N-representability conditions beyond T1 and T2: the out-of-plane π electrons of Si₅ as a flat ring with equal angles and spacing 2.75 Å

Si₅, as a flat ring with equal angles and spacing 2.75 Å. We keep 6 electrons in 5 atom-centred combinations of RHF/6-31G* orbitals, and freeze the other 64. They are 1 = p(Si1), 2 = p(Si2), 3 = p(Si3), 4 = p(Si4), 5 = p(Si5).

H = Σ h_pq E_pq + ½ Σ (pq|rs)(E_pq E_rs − δ_qr E_ps), where E_pq = a_p†a_q + b_p†b_q, and a and b annihilate up and down electrons. Our bounds are for this finite model, defined by these rounded integrals, with h_pq = h_qp, (pq|rs) = (qp|rs) = (rs|pq) and all others zero. All energies are in millihartree.
h11 = −1038, h22 = −1051, h33 = −1052, h44 = −1052, h55 = −1051, h12 = −33, h13 = −2, h14 = −2, h15 = −33, h23 = −35, h24 = −2, h25 = −2, h34 = −35, h35 = −2, h45 = −35
(11|11) = 362, (11|22) = 174, (11|33) = 114, (11|44) = 114, (11|55) = 174, (22|22) = 362, (22|33) = 174, (22|44) = 114, (22|55) = 114, (33|33) = 363, (33|44) = 174, (33|55) = 114, (44|44) = 363, (44|55) = 174, (55|55) = 362
(12|12) = 2, (15|15) = 2, (23|23) = 2, (34|34) = 2, (45|45) = 2
(11|12) = −3, (11|13) = 2, (11|14) = 2, (11|15) = −3, (11|23) = −1, (11|25) = 1, (11|34) = 1, (11|45) = −1, (22|12) = −3, (22|13) = 1, (22|15) = −1, (22|23) = −2, (22|24) = 2, (22|25) = 2, (22|34) = −1, (22|45) = 1, (33|12) = −1, (33|13) = 2, (33|23) = −2, (33|24) = 1, (33|34) = −2, (33|35) = 2, (33|45) = −1, (44|14) = 2, (44|15) = −1, (44|23) = −1, (44|24) = 2, (44|34) = −2, (44|35) = 1, (44|45) = −2, (55|12) = −1, (55|14) = 1, (55|15) = −3, (55|23) = 1, (55|25) = 2, (55|34) = −1, (55|35) = 2, (55|45) = −2

We want a narrow window on the energy E of the lowest singlet. What should we reach for if even the three-index conditions T1 and T2 aren't enough? The variational 2-RDM (two-electron reduced density matrix) lower bound, or bootstrap, is a semidefinite program. Its unknowns are the one- and two-body moments (expectation values), and it minimizes ⟨H⟩ under conditions that the true state meets. The moments that it finds, the minimizer, need not be those of any state. They can be taken real, and averaged over spin rotations. We start with the sum rules ⟨N⟩ = 6, ⟨E_pq N⟩ = 6⟨E_pq⟩ and ⟨S²⟩ = 0, and with ⟨O†O⟩ ≥ 0 for every O that removes two electrons (the P condition), adds two (Q) or moves one (G). Once we have added the three-index conditions, we set a target for the gap. At each step we try several further conditions, and keep the cheapest that meets the target, or else the cheapest that gains at least nine tenths as much as the best.

For orbital 1, say, α1 = a1†a1, β1 = b1†b1, α1′ = 1 − α1, n1 = E11, m1 = 2 − n1, q1 = n1 − 1, S1 is its spin, and s1 projects on single occupation. A configuration lists the number of electrons in each orbital. The upper bound comes from a trial state, here the lowest singlet eigenvector, at −4083.203. Its main configurations, with their weights rounded down, are 11211 14.8%, 11121 14.8%, 12111 14.6%, 11112 14.6%, 21111 11.9%, 02112 3.6%. Numbers are computed in floating point unless they are called proved. Proved bounds are rounded outwards. Unproved energies and gains can be off by 1 in their last digit, as we round them so that they add up. Working uses the printed numbers, an expectation value given without working uses the unrounded moments, and a 0 may be a small number rounded.

P, Q and G give −4091.870, which leaves a gap of 8.667. We show a few of the moments, rounded, in units of 10⁻⁴. We mostly pick ones that differ a lot from the trial state's, or that a test below depends on.
moment | meaning | trial state | minimizer
s1 | p(Si1) singly occupied | 7018 | 7289
S1·S3 | spin correlation of p(Si1) and p(Si3) | 22 | −120
S1·S4 | spin correlation of p(Si1) and p(Si4) | 22 | −120
S2·S5 | spin correlation of p(Si2) and p(Si5) | 110 | −50
E21² | a pair from p(Si1) to p(Si2) | 736 | 575
E51² | a pair from p(Si1) to p(Si5) | 736 | 575
E51m1 | an electron from p(Si1) to p(Si5), times holes in p(Si1) | 2080 | 1788
Against the trial state, the minimizer changes the terms of H that move no electrons by −20.27. Among the others, it saves most on moving a pair from p(Si1) to p(Si2) (−0.03), then a pair from p(Si1) to p(Si5) (−0.03), then a pair from p(Si3) to p(Si4) (−0.03).

Erdahl's T1 condition is ⟨O†O + OO†⟩ ≥ 0 for any sum O of products of three annihilators. The three-body terms cancel. T2 is like T1, but for products of a creator followed by two annihilators. The negative eigenvalues of the whole T1 matrix, over spin orbitals, add up to −3544 in those units, with most weight on products of the orbitals 112 (6%), 115 (6%), 223 (6%) and 455 (6%). Those of T2 add up to −19061, led by 2†15 (2%), 5†12 (2%), 1†23 (2%) and 1†45 (2%).

To find the numbered tests, we scan thousands of simple inequalities at the minimizer, and pick a few that it breaks, favouring short ones with a large estimated gain.

(1) This tests the amplitude for moving an electron from p(Si1) to p(Si5) with the T1 operators u = a1b1a5, v = a1a5b5 and w = a1b1a2, writing (u,v) for ⟨u†v + vu†⟩.
(u,u) = ⟨α1β1α5 + α1′β1′α5′⟩ = ⟨½ − ½ s1 + ½ q1q5⟩ = 5000 − ½(7289) + ½(−913) = 899
(v,v) = ⟨α1α5β5 + α1′α5′β5′⟩ = ⟨½ − ½ s5 + ½ q1q5⟩ = 5000 − ½(7009) + ½(−913) = 1039
(w,w) = ⟨α1β1α2 + α1′β1′α2′⟩ = ⟨½ − ½ s1 + ½ q1q2⟩ = 5000 − ½(7289) + ½(−913) = 899
(u,v) = ⟨b5†b1 − b5†b1α1 − b5†b1α5⟩ = ⟨−½ E51n5 + ½ E51m1⟩ = −½(3677) + ½(1788) = −944.5
(u,w) = ⟨−a5†a2 + a5†a2α1 + a5†a2β1⟩ = ⟨½ E52q1⟩ = ½(−1073) = −536.5
(v,w) = ⟨−a5†b5†b1a2⟩ = ⟨−½ E51E52⟩ = −½(−381) = 190.5
For O = 5u + 4v + 2w, (O,O) = 25(899) + 16(1039) + 4(899) + 40(−944.5) + 20(−536.5) + 16(190.5) = −2767, which is impossible. The trial state gives 9703.

T2′ extends T2 by letting each of its two squares add its own single annihilators, on any of the same orbitals, to O.
Adding all of T1, which costs 875, leaves 1.664. Adding all of T2′ as well, which costs 10455, leaves 0.348.

Step 1. Together they give −4083.551, which leaves a gap of 0.348. We set a target of 0.015.
moment | meaning | trial state | minimizer
q1q3 | excess electrons in p(Si1) times excess electrons in p(Si3) | 163 | 194
S1·S3 | spin correlation of p(Si1) and p(Si3) | 22 | 13
S1·S4 | spin correlation of p(Si1) and p(Si4) | 22 | 13
E32² | a pair from p(Si2) to p(Si3) | 669 | 662
E43² | a pair from p(Si3) to p(Si4) | 719 | 712

We can ask that a few orbitals have a positive reduced density matrix, with only the electron numbers and spins that the other orbitals can complete. Its higher moments are new unknowns, shared with any other condition on those orbitals.
A condition's cost is its number of Lagrange multipliers: one for an equation or inequality, and r(r + 1)/2 for each spin block with r rows, which makes 1000 for P, Q and G. Its least eigenvalue is that of its matrix at the current minimizer, in the moments' units, with a row for each distinct product of operators. Its gain is the rise in the bound when we add it and solve again. A density matrix has a row for each allowed state. Higher moments are chosen to make the least eigenvalue as large as possible, even where kept conditions share them.
To search for good orbitals for a type and size of condition, we find its least eigenvalue on up to 20 sets, and try those where it is lowest.
condition | cost | least eigenvalue | gain
density matrix of {1,2,5} | 91 | 0.03 | 0.000
density matrix of {1,2,3,4} | 475 | −1.1 | 0.267
density matrix of {1,2,3,5} | 475 | −1.1 | 0.275
density matrix of {1,3,4,5} | 475 | −1.1 | 0.267
density matrices of all triples | 910 | −0.19 | 0.026
We keep the density matrix of {1,2,3,5}, and the gap falls to 0.073.

Step 2. The unit is now 10⁻⁵.
moment | meaning | trial state | minimizer
q3q5 | excess electrons in p(Si3) times excess electrons in p(Si5) | 2490 | 2664
S1·S3 | spin correlation of p(Si1) and p(Si3) | 217 | 163
S2·S5 | spin correlation of p(Si2) and p(Si5) | 1097 | 1040
E21² | a pair from p(Si1) to p(Si2) | 7365 | 7333
E51² | a pair from p(Si1) to p(Si5) | 7365 | 7350

The Brillouin conditions are ⟨[H, E_pq]⟩ = 0, which holds in any eigenstate.
condition | cost | least eigenvalue | gain
Brillouin conditions | 10 | – | 0.001
density matrix of {3,4,5} | 91 | −0.16 | 0.008
density matrix of {1,2,3,4} | 475 | −3.2 | 0.070
density matrix of {1,3,4,5} | 475 | −4.3 | 0.073
density matrix of {2,3,4,5} | 475 | −4.3 | 0.073
We keep the density matrix of {1,3,4,5}, and the gap falls to 0.000.

These two additions cost 950, and meet the target. Leaving out each addition in turn would lose 0.081 and 0.073. With our additions but without T2′, the gap would be 0.022.

For the conditions that we kept, the Lagrange multipliers write H as a constant plus terms with nonnegative expectation values (a sum-of-squares certificate, too long to print). Rounding them and the trial state, checking in exact arithmetic and rounding the result outwards proves −4083.204 ≤ E ≤ −4083.203.